Anharmonic zero-point energy of BrBS

In dimensionless normal coordinates q ∈ ℝ⁴, without rotational and Coriolis terms, model BrBS by H = Σωᵢ(pᵢ² + qᵢ²)/2 + V₃ + V₄ + 0.1Σqᵢ⁶, with pᵢ = −i∂ᵢ. In cm⁻¹, ω₁ = 1366 (B–S stretch), ω₂ = 421 (B–Br stretch), ω₃ = 303 (bend) and ω₄ = 303 (bend), and

V₃ = −33q₁³ − 79q₁²q₂ + 18q₁q₂² + 47(q₁q₃² + q₁q₄²) − 12q₂³ + 34(q₂q₃² + q₂q₄²),
V₄ = 3.2q₁⁴ + 4.5q₁²q₂² − 15(q₁²q₃² + q₁²q₄²) + 0.43q₂⁴ − 3.3(q₂²q₃² + q₂²q₄²) + 2.4(q₃⁴ + q₄⁴) + 4.8q₃²q₄².

These are the leading terms, rounded, of a fit to B3LYP/def2-TZVPP gradients, and the sextic wall is added by hand. Bound the lowest eigenvalue E. All claims are about this model, not about experiment.

Bounds, including any figure marked "at least", are rounded outwards (lower ones down, upper ones up), and the threshold for t is rounded up. Widths and percentages come from the printed numbers.

The wall is needed. Without it, the potential along q = t(0, −1, 1, 0) is 362t² − 22t³ − 0.47t⁴, negative beyond t = 12.9, so a wave packet moved out there has arbitrarily low energy.

The harmonic ground state has energy 1196.5, plus ¾(3.2 + 0.43 + 4.8) + ¼(4.5 − 30 − 6.6 + 4.8) = −0.5025 from V₄ and 0.75 from the wall. So E ≤ 1196.7475. At second order, V₃'s mean slopes lower this by 6.5²/2732 + 23.5²/842 = 0.6713, and its three-quantum states by 1.9392 (0.4948 from q₁²q₂). The result, 1194.1370, is no bound.

For polynomials Wᵢ(q), ‖(∂ᵢ + Wᵢ)ψ‖² ≥ 0 says that pᵢ² ≥ ∂ᵢWᵢ − Wᵢ². So E ≥ L if the potential plus Σωᵢ(∂ᵢWᵢ − Wᵢ²)/2 − L is a sum of squares. A semidefinite program finds W and Gram matrices of sizes 16, 8, 8 and 3, which are then made exact and checked. The slack is the distance from L to the best upper bound, 1194.089, relative to the 2.66 by which the harmonic state lies above that.

terms in Wᵢ | coefficients | L | slack | time
linear | 8 | 721.3 | 17800% | 200 ms
linear, and qᵢ², qᵢ³ | 14 | 1091.8 | 3850% | 100 ms
any quadratic (without qᵢ³) | 22 | 1016.7 | 6670% | 200 ms
cubic in qᵢ and one other mode | 42 | 1193.63 | 17% | 200 ms
any cubic | 48 | 1193.67 | 16% | 200 ms

Ritz's method gives E ≤ 1196.07 with up to 2 quanta (15 states), 1194.097 with up to 4 quanta (70 states), 1194.090 with up to 6 quanta (210 states) and 1194.089 with up to 14 quanta (3060 states).

The last certificate's largest terms are

W₁ ≈ 0.9977q₁ − 0.0524q₁q₂ − 0.024q₁² + 0.024q₃² + 0.024q₄²
W₂ ≈ 1.0016q₂ − 0.0676 + 0.0345q₃² + 0.0345q₄² − 0.0282q₂²
W₃ ≈ 0.9984q₃ + 0.0634q₂q₃ + 0.0486q₁q₃ − 0.0199q₁²q₃ + 0.0066q₃³
W₄ ≈ 0.9984q₄ + 0.0634q₂q₄ + 0.0486q₁q₄ − 0.0199q₁²q₄ + 0.0066q₄³

To first order, −79q₁²q₂ calls for 2·(−79)/3153 = −0.050 as the coefficient of q₁q₂ in W₁; the optimum has −0.052. The dual program is a relaxation: it minimizes the energy over moments of q that obey just these inequalities. The next table gives the fall in L when one Wᵢ alone is kept linear, and uncertified moments for linear W / cubic W / the best Ritz state.

mode | loss | ⟨q⟩ | ⟨q²⟩ | ⟨q⁴⟩
1 (1366) | 180 | −0.099 / −0.005 / −0.005 | 0.878 / 0.505 / 0.505 | 32.16 / 0.77 / 0.76
2 (421) | 12 | 0.029 / 0.057 / 0.056 | 0.634 / 0.509 / 0.508 | 15.10 / 0.77 / 0.78
3 (303) | 0.77 | 0 | 0.960 / 0.500 / 0.500 | 34.59 / 0.76 / 0.75
4 (303) | 0.77 | 0 | 0.960 / 0.500 / 0.500 | 34.59 / 0.76 / 0.75

Of the first row's slack, the second row (one-mode terms) removes 78%, and the fourth (those and pairs of modes) 99.903%. For this model of BrBS, 1193.67 ≤ E ≤ 1194.089, a width of 0.035% of E. The harmonic value 1196.5 is too high by at least 2.4, and the second-order one is too high by at least 0.047. With the wall raised from 0.1, the same methods give [1194.63, 1195.59] (width 0.96) at 0.3 and [1197.7, 1200.6] (width 2.9) at 1.

Gaps and ratios use the printed bounds unless stated. Intermediate decimals and uncertified values are each rounded from full precision, but the second-order result uses the printed terms. The final lower bound is the row 'any cubic', and needs its whole certificate, not just the terms printed.